Two-dimensional H₂⁺ at a bond length of 0.3: from a local energy fitted at a few configurations to a proof

An electron moves in the xz plane around two fixed nuclei on the z axis: A, of charge 1, at z = −0.15, and B, of charge 1, at z = 0.15. Its distances are a from A and b from B. E is the ground-state energy. In atomic units, without the constant Coulomb energy between A and B,
  H = −∇²/2 + V, with V = −1/a − 1/b.
A large variational calculation gives E ≈ −5.79066 (computed), and the continuum starts at 0. The task is to prove a lower bound without a basis set.

The configurations are |a − b| ≤ 0.3 ≤ a + b. Let c = (a² + b² − 0.09)/(2ab), the cosine of the angle between the directions to A and B. The lowest state is unique and has no nodes, so it is a function of a and b that is symmetric in a and b. With Δ = ∇²,
  |∇a|² = 1, |∇b|² = 1, ∇a·∇b = c, Δa = 1/a, Δb = 1/b.

The local energy of φ = exp(−S) is
  W = Hφ/φ = V + ΔS/2 − |∇S|²/2.
For any state ψ of this form, integration by parts gives ⟨ψ|H − W|ψ⟩ = ∫|∇ψ − ψ∇φ/φ|²/2 ≥ 0, so E ≥ inf W (Barta's inequality). Here S must be finite inside the region. It may have cusps, but no kink across a line, which would add a delta function to W. It is easy to choose the coefficients that maximize the lowest W on a sample of configurations, but that proves nothing, since the optimum tends to push W down wherever it is not sampled. So minimize W numerically to find a counterexample, a simple configuration where W is lower, add it to the sample, and optimize again. The coefficients are rounded one at a time, optimizing the rest again. Rounding can lower W a little. The final bound is a round number just below inf W, and its gap to E comes from the printed numbers. Where W can diverge, the constraint is that its leading coefficient is not negative. Limits are for ε → 0⁺.

Take S = α(a + b) + β(a − b)² + γ ln(0.5 + ab) + δ(a/(0.3 + a) + b/(0.3 + b)), for which
  ∂S/∂a = α + 2β(a − b) + γb/(0.5 + ab) + δ/(0.3 + a) − δa/(0.3 + a)²,
  ∂S/∂b = α − 2β(a − b) + γa/(0.5 + ab) + δ/(0.3 + b) − δb/(0.3 + b)²,
  ΔS = α/a + 2β(a − b)/a + α/b − 2β(a − b)/b + 4β − 4βc + γa/(b(0.5 + ab)) + γb/(a(0.5 + ab)) + 2γc/(0.5 + ab) − γa²/(0.5 + ab)² − γb²/(0.5 + ab)² − 2γabc/(0.5 + ab)² + δ/(a(0.3 + a)) − 3δ/(0.3 + a)² + 2δa/(0.3 + a)³ + δ/(b(0.3 + b)) − 3δ/(0.3 + b)² + 2δb/(0.3 + b)³.
The last three terms of S were picked by scanning about 13 simple ones, with constants sized from the variational wave function. That scan already optimized S over all configurations, and proved E ≥ −5.823 with
  S = 1.5856(a + b) − 0.71(a − b)² + 0.094 ln(0.5 + ab) − 0.02(a/(0.3 + a) + b/(0.3 + b)).
Here the coefficients are found again from a sample, and the known optimum's gap to E sets how finely to round, and when to stop.

Begin with a sample of typical configurations, drawn at random from the variational wave function and moved to the nearest points of a coarse grid:
  a = 0.5, b = 0.2 (on the axis, on the side of B): W ≈ −7 + 3.5α − 0.9β + 3.4028γ + 0.48281δ − (1.4142α + 0.82496γ + 1.18δ)²
  a = 0.19, b = 0.19 (in the midplane): W ≈ −10.526 + 5.2632α + 2.4931β + 1.3108γ + 1.4763δ − (0.86802α + 0.30764γ + 1.0846δ)²
  a = 0.85, b = 0.65 (on the side of B): W ≈ −2.7149 + 1.3575α + 0.0181β + 0.89864γ − 0.15802δ − (1.3981α + 0.99629γ + 0.39095δ)² − (0.085087β − 0.020211γ − 0.011228δ)²
  a = 0.24, b = 0.14 (on the side of B): W ≈ −11.31 + 5.6548α + 2.0833β + 1.6829γ + 2.2506δ − (0.89974α + 0.32037γ + 1.1599δ)² − (0.21822β − 0.10224γ − 0.28411δ)²
  a = 0.21, b = 0.17 (on the side of B): W ≈ −10.644 + 5.3221α + 2.4314β + 1.3665γ + 1.5894δ − (0.87287α + 0.30959γ + 1.0961δ)² − (0.089016β − 0.041542γ − 0.11387δ)²
  a = 0.65, b = 0.45 (on the side of B): W ≈ −3.7607 + 1.8803α + 0.034188β + 1.5786γ − 0.21272δ − (1.3837α + 0.96027γ + 0.59895δ)² − (0.11694β − 0.03689γ − 0.02937δ)²
  a = 0.3, b = 0.2 (on the side of B): W ≈ −8.3333 + 4.1667α + 1.1667β + 2.2587γ + 0.6δ − (1.1547α + 0.51549γ + 1.1739δ)² − (0.1633β − 0.072901γ − 0.14969δ)²
  a = 0.17, b = 0.13 (between A and B, on the side of B): W ≈ −13.575 + 6.7873α + 3.9276β + 0.066399γ + 3.5719δ − (0.11314β − 0.054174γ − 0.18697δ)²
  a = 0.38, b = 0.12 (on the side of B): W ≈ −10.965 + 5.4825α − 0.99123β + 4.1918γ + 2.9365δ − (1.3245α + 0.60692γ + 1.556δ)² − (0.25771β − 0.11809γ − 0.26066δ)²
  a = 0.48, b = 0.22 (on the side of B): W ≈ −6.6288 + 3.3144α − 0.42803β + 3.0184γ + 0.26939δ − (1.3762α + 0.79536γ + 1.1027δ)² − (0.16935β − 0.069909γ − 0.10037δ)²
  a = 0.32, b = 0.06 (on the side of B): W ≈ −19.792 + 9.8958α − 2.3542β + 5.8929γ + 12.821δ − (1.1902α + 0.43556γ + 1.842δ)² − (0.39716β − 0.19123γ − 0.58595δ)²
The last six were added one at a time, because the fits to smaller samples overshot the computed E by too much or lost too much in rounding.

Round 1. The best coefficients for the sample are about δ = −1.6, γ = −3.22, β = −4.259 and α = 4.5238, and the lowest W in it is then −5.576. That is above the computed E, so W must be lower somewhere else.
A counterexample is a = 0.3 + ε, b = ε (at B), where
  εW → 0.5α − 0.3β + 0.3γ + 5δ/3 − 1.
With these coefficients that is −1.1, so W → −∞. Add it to the sample.

Round 2. The best coefficients for the sample are about δ = −0.0178, γ = 0.107, β = −0.704 and α = 1.573, and the lowest W in it is then −5.809.
A counterexample is a = 0.295, b = 0.005 (between A and B, on the side of B), where
  W ≈ −203.39 + 101.695α − 53.0169β + 56.682γ + 311.932δ − (0.820244β − 0.408916γ − 1.68118δ)².
With these coefficients that is −5.937. Add it to the sample.

Round 3. The best coefficients for the sample are about δ = −0.0166, γ = 0.11, β = −0.701 and α = 1.5705, and the lowest W in it is then −5.809.
A counterexample is a = 0.285, b = 0.015 (between A and B, on the side of B), where
  W ≈ −70.1754 + 35.0877α − 13.0526β + 16.7647γ + 91.2223δ − (0.763675β − 0.378601γ − 1.51803δ)².
With these coefficients that is −5.895. Add it to the sample.

Round 4. The best coefficients for the sample are about δ = −0.014, γ = 0.114, β = −0.696 and α = 1.5666, and the lowest W in it is then −5.810.
A counterexample is a = 0.28, b = 0.05 (on the side of B), where
  W ≈ −23.5714 + 11.7857α − 1.12857β + 4.853γ + 17.5476δ − (0.821584α + 0.263738γ + 1.37236δ)² − (0.5295β − 0.257539γ − 0.896227δ)².
With these coefficients that is −5.848. Add it to the sample.

Round 5. The best coefficients for the sample are about δ = −0.018, γ = 0.091, β = −0.703 and α = 1.5846, and the lowest W in it is then −5.814.
A counterexample is a = 0.3, b = 0.1 (on the side of B), where
  W ≈ −13.3333 + 6.66667α + 0.333333β + 3.26332γ + 4.6875δ − (1.08012α + 0.407594γ + 1.46267δ)² − (0.365148β − 0.17224γ − 0.475454δ)².
With these coefficients that is −5.827. Add it to the sample.

Round 6. The best coefficients for the sample are about δ = −0.021, γ = 0.076, β = −0.712 and α = 1.5972, and the lowest W in it is then −5.819.
A counterexample is a = 0.4, b = 0.2 (on the side of B), where
  W ≈ −7.5 + 3.75α + 0.125β + 2.88γ + 0.4907δ − (1.299α + 0.6719γ + 1.177δ)² − (0.2236β − 0.09638γ − 0.1643δ)².
With these coefficients that is −5.832. Add it to the sample.

Round 7. The best coefficients for the sample are about δ = −0.022, γ = 0.085, β = −0.718 and α = 1.5923, and the lowest W in it is then −5.821.
A counterexample is a = 0.33, b = 0.16 (on the side of B), where
  W ≈ −9.2803 + 4.6402α + 0.60985β + 2.7735γ + 1.2939δ − (1.1922α + 0.52839γ + 1.2957δ)² − (0.25862β − 0.11696γ − 0.25174δ)².
With these coefficients that is −5.825. Add it to the sample.

Round 8. The best coefficients for the sample are about δ = −0.018, γ = 0.094, β = −0.7 and α = 1.5844, and the lowest W in it is then −5.821.
No configuration is much lower now. With S = 1.5844(a + b) − 0.7(a − b)² + 0.094 ln(0.5 + ab) − 0.018(a/(0.3 + a) + b/(0.3 + b)), the inequality W ≥ −5.825, with its denominators cleared, was verified rigorously for all configurations by Bernstein subdivision. That proves E ≥ −5.825, which leaves a gap of 0.034 to the computed E. This bound is worse than the −5.823 that the scan had already proved. Without rounding, the lowest W in the sample could reach −5.821 (computed). So no coefficients can give more than about that, and the rest of the gap needs more terms.